Slowest relaxation of partner exchange among dimers of three kinds of atom

N particles react by
A + C ⇌ 2B, k = 3 forward, 1 back
A + E ⇌ B + D, k = 3 forward, 2 back
A + F ⇌ 2D, k = 2 forward, 2 back
B + E ⇌ C + D, k = 2 forward, 4 back
B + F ⇌ D + E, k = 2 forward, 3 back
C + F ⇌ 2E, k = 4 forward, 3 back
at rates k·nn′/N, or k·n(n − 1)/N for like reactants. Bound the master equation's least nonzero decay rate Δ, over all compositions, as N → ∞.

All bounds are rounded outwards (lower ones down, upper ones up). The percentage width comes from the printed bounds.

Write dp/dt = −Hp/N. Detailed balance holds at A:B:C:D:E:F = 1:3:3:1:2:1, so H is similar to a sum of positive terms hᵢⱼ, one for each pair of particles. It conserves n(B) + 2n(C) + n(E) and n(B) + 2n(C) − n(D) − 2n(F). Two particles: H = [[3,−2], [−3,2]] on AC,BB; H = [[3,−2], [−3,2]] on AE,BD; H = [[2,−4], [−2,4]] on AF,DD; H = [[2,−4], [−2,4]] on BE,CD; H = [[2,−3], [−2,3]] on BF,DE; H = [[4,−6], [−4,6]] on CF,EE; and H = 0 on any other pair. So a pair term has norm 10.

Upper bounds. The fractions obey a′ = −3ac − 3ae − 2af + b² + 2bd + 2d², b′ = 6ac + 3ae − 2b² − 2bd − 2be − 2bf + 4cd + 3de, c′ = −3ac + b² + 2be − 4cd − 4cf + 3e², d′ = 3ae + 4af − 2bd + 2be + 2bf − 4cd − 4d² − 3de, e′ = −3ae + 2bd − 2be + 2bf + 4cd + 8cf − 3de − 6e², f′ = −2af − 2bf − 4cf + 2d² + 3de + 3e². Near an equilibrium, linear observables are eigenfunctions up to an error of order 1/√N, so each nonzero eigenvalue x of the linearized dynamics is at least Δ. Among the species present, its matrix is minus the Jacobian. For absent species it is instead minus the rate matrix of one such particle in that background, which counts as lost when a reaction leaves two of them. A search for equilibria with low x gave these examples. By composition A:B:C:D:E:F,
1:0:0:0:0:0 has [[0,0,0,0,0,0], [0,0,0,0,0,0], [0,0,3,0,0,0], [0,0,0,0,0,0], [0,0,0,0,3,0], [0,0,0,0,0,2]], x³(x − 2)(x − 3)² = 0, so Δ ≤ 2.
0:0:0:0:0:1 has [[2,0,0,0,0,0], [0,2,0,0,0,0], [0,0,4,0,0,0], [0,0,0,0,0,0], [0,0,0,0,0,0], [0,0,0,0,0,0]], x³(x − 2)²(x − 4) = 0, so Δ ≤ 2.
12:6:1:0:0:0 has [[3,−12,36,0,0,0], [−6,24,−72,0,0,0], [3,−12,36,0,0,0], [0,0,0,16,−48,0], [0,0,0,−16,48,0], [0,0,0,0,0,40]]/19, x³(19x − 40)(19x − 63)(19x − 64) = 0, so Δ ≤ 40/19.
1:0:0:6:0:36 has [[72,0,0,−24,0,2], [0,84,0,0,−21,0], [0,0,171,0,0,0], [−144,0,0,48,0,−4], [0,−84,0,0,21,0], [72,0,0,−24,0,2]]/43, x³(43x − 105)(43x − 122)(43x − 171) = 0, so Δ ≤ 105/43.
0:0:1:0:4:12 has [[39,0,0,0,0,0], [0,32,0,−16,0,0], [0,0,48,0,−24,4], [0,−32,0,16,0,0], [0,0,−96,0,48,−8], [0,0,48,0,−24,4]]/17, x³(17x − 39)(17x − 48)(17x − 100) = 0, so Δ ≤ 39/17.
48:12:1:288:48:1728 has [[3603,−600,144,−1176,144,96], [−150,4176,−1440,−124,−984,24], [3,−120,8208,4,−312,4], [−7056,−2976,1152,2476,696,−216], [144,−3936,−14976,116,1608,−32], [3456,3456,6912,−1296,−1152,124]]/2125, so Δ ≤ 2.449.

Lower bounds. H² sums products of pair terms that coincide (≥ 0), share one particle (T) or are disjoint (R ≥ 0). If T + tR ≥ κH for n particles and some fixed t, averaging over the n-subsets of N particles gives T + tR(n − 3)/(N − 3) ≥ κH(N − 2)/(n − 2). For large N the left side is at most H², so Δ ≥ κ/(n − 2). For n = 3, κ is the least generalized eigenvalue away from the zero mode. On the classes of connected states on which H acts, leaving out repeated spectra:
AAC,ABB: H = [[6,−2], [−6,2]], T = [[18,−6], [−18,6]], κ = 3
AAF,ADD: H = [[4,−4], [−4,4]], T = [[8,−8], [−8,8]], κ = 2
ABC,BBB: H = [[3,−6], [−3,6]], T = [[12,−24], [−12,24]], κ = 4
ABE,ACD,BBD: H = [[5,−4,−4], [−2,7,−2], [−3,−3,6]], T = [[18,−12,−16], [−6,24,−8], [−12,−12,24]], (3κ − 10)(κ − 4) = 0, κ = 10/3
ABF,ADE,BDD: H = [[4,−3,−4], [−2,6,−4], [−2,−3,8]], T = [[8,−3,−12], [−2,24,−28], [−6,−21,40]], 3κ² − 22κ + 31 = 0, κ = (11 − 2√7)/3
ACE,BBE,BCD: H = [[6,−2,−2], [−3,6,−4], [−3,−4,6]], T = [[18,−6,−6], [−9,24,−18], [−9,−18,24]], (κ − 3)(5κ − 21) = 0, κ = 3
ACF,AEE,BBF,BDE,CDD: H = [[9,−6,−2,0,−4], [−4,12,0,−2,0], [−3,0,6,−3,0], [0,−6,−4,7,−8], [−2,0,0,−2,12]], T = [[52,−66,−20,26,−60], [−44,90,16,−28,32], [−30,36,24,−24,36], [52,−84,−32,52,−104], [−30,24,12,−26,96]], 16κ⁴ − 341κ³ + 2208κ² − 5242κ + 4104 = 0, κ = 1.807
ADF,DDD: H = [[2,−12], [−2,12]], T = [[16,−96], [−16,96]], κ = 8
AEF,BDF,DDE: H = [[5,−2,−4], [−3,4,−6], [−2,−2,10]], T = [[12,0,−24], [0,14,−42], [−12,−14,66]], 7κ² − 59κ + 84 = 0, κ = (59 − √1129)/14
BCF,BEE,CDE: H = [[6,−6,−3], [−4,10,−4], [−2,−4,7]], T = [[16,−24,0], [−16,56,−32], [0,−32,32]], 9κ² − 76κ + 128 = 0, κ = (38 − 2√73)/9
BEF,CDF,DEE: H = [[4,−4,−6], [−2,8,−6], [−2,−4,12]], T = [[14,0,−42], [0,32,−48], [−14,−32,90]], 3κ² − 30κ + 56 = 0, κ = (15 − √57)/3
CEF,EEE: H = [[4,−18], [−4,18]], T = [[48,−216], [−48,216]], κ = 12
So Δ ≥ 1.80.
For n = 4, t = 1, κ is the least generalized eigenvalue away from the zero mode. On the worst classes of connected states on which H acts, leaving out repeated spectra:
AAAF,AADD: H = [[6,−4], [−6,4]], T + R = [[24,−16], [−24,16]], κ = 4
AABF,AADE,ABDD: H = [[6,−3,−4], [−2,9,−4], [−4,−6,8]], T + R = [[24,−6,−20], [−4,66,−40], [−20,−60,60]], 4κ² − 49κ + 130 = 0, κ = (49 − √321)/8
ACFF,AEEF,BBFF,BDEF,CDDF,DDEE: H = [[15,−6,−2,0,−4,0], [−8,14,0,−2,0,−4], [−3,0,10,−3,0,0], [0,−6,−8,9,−8,−12], [−4,0,0,−2,16,−6], [0,−2,0,−2,−4,22]], T + R = [[176,−114,−40,26,−100,48], [−152,162,32,−28,64,−96], [−60,36,80,−42,36,36], [104,−84,−112,110,−104,−240], [−100,48,24,−26,200,−144], [32,−48,16,−40,−96,396]], κ = 3.952
AEFF,BDFF,DDEF: H = [[7,−2,−4], [−3,6,−6], [−4,−4,10]], T + R = [[32,0,−32], [0,36,−54], [−32,−36,86]], 3κ² − 37κ + 96 = 0, κ = (37 − √217)/6
So Δ ≥ 1.85.

Lower bounds on Δ as n grows. Knabe's version uses only the n-particle gap ε and the pair term's norm, and the other columns are κ/(n − 2):
n | largest matrix | gap ε of H ≥ | Knabe (ε − 10)/(n − 2) | t = 0 | t = 1 | t = 100 | seconds
3 | 5 | 7 | none | 1.80 | 1.80 | 1.80 | 0.1
4 | 6 | 9 | none | 1.85 | 1.85 | 1.85 | 0.2
5 | 9 | 11 | 1/3 | 1.88 | 1.88 | 1.88 | 0.4
7 | 18 | 15 | 1 | 1.913 | 1.913 | 1.913 | 0.8
10 | 40 | 21 | 11/8 | 1.938 | 1.938 | 1.938 | 2

So 1.938 ≤ Δ ≤ 2, a width of 3.1% of the upper bound. A worst state (uncertified) at n = 10, t = 100 has mean composition 7:3:≈0:3:7:80%, against 0:0:0:0:0:100% for the nearest tied best equilibrium above.